Onsager's bound for 127 ions in a round harmonic trap

127 classical point ions move in three dimensions, each of charge q = 1. A pair at distance r has the energy qq′/r, and the trap gives each particle ρ²/2, where ρ is its distance from the centre. Enclose the lowest energy E₀.

Bounds are rounded outwards (lower ones down, upper ones up). Gaps come from the printed bounds.

Onsager's idea is to smear each charge over a ball of radius a. By Newton's theorem that can only lower the repulsions, and it adds the self-energy 3q²/(5a). The result is a charged fluid, whose energy is convex in its density, so it can't lie below the fluid's equilibrium.

The fluid. A layer that encloses the charge y balances at ρ³ = y, and adds (3/2)(y²)^(1/3) per unit charge, whose integral is 0.9(y⁵)^(1/3). Here y runs from 0 to 127, so ρ runs from 0 to 5.0265 and the energy is 2887.899.

Smearing also raises a particle's trap energy by (3/10)qa². The two costs are least at a³ = q, when the ball has the fluid's density, and then total 0.9q²/a. So a = 1, and with the unrounded a each particle costs 0.9. Subtracting 114.300 gives E₀ ≥ 2773.59.

The best of 187 numerical descents gives 2773.59 ≤ E₀ ≤ 2775.24. Its particles lie at these ρ:
fluid | crystal | 2a | median distance to the nearest particle
0.00–5.03 | 8 at 1.34–1.40, 35 at 2.56–3.02, 84 at 4.18–4.39 | 2.00 | 1.63

Overlapping balls account for 18.3% of the gap (uncertified, from unrounded values): 485 pairs within 2.00, the closest at 1.56. The rest is the smeared crystal's energy above the fluid's. Relative to the correlation energy, 112.7, by which the crystal undercuts the 2887.899 of the fluid, the gap is 1.5%. Other shapes, each at its best size, do no better:
smearing | lower bound | gap
hollow spheres | 2767.89 | 6.5%
Gaussian clouds | 2769.72 | 4.9%

By the virial theorem the trap holds a third of E₀, so in any ground state its energy is between 924.53 and 925.08, and the root-mean-square ρ between 3.8156 and 3.8169.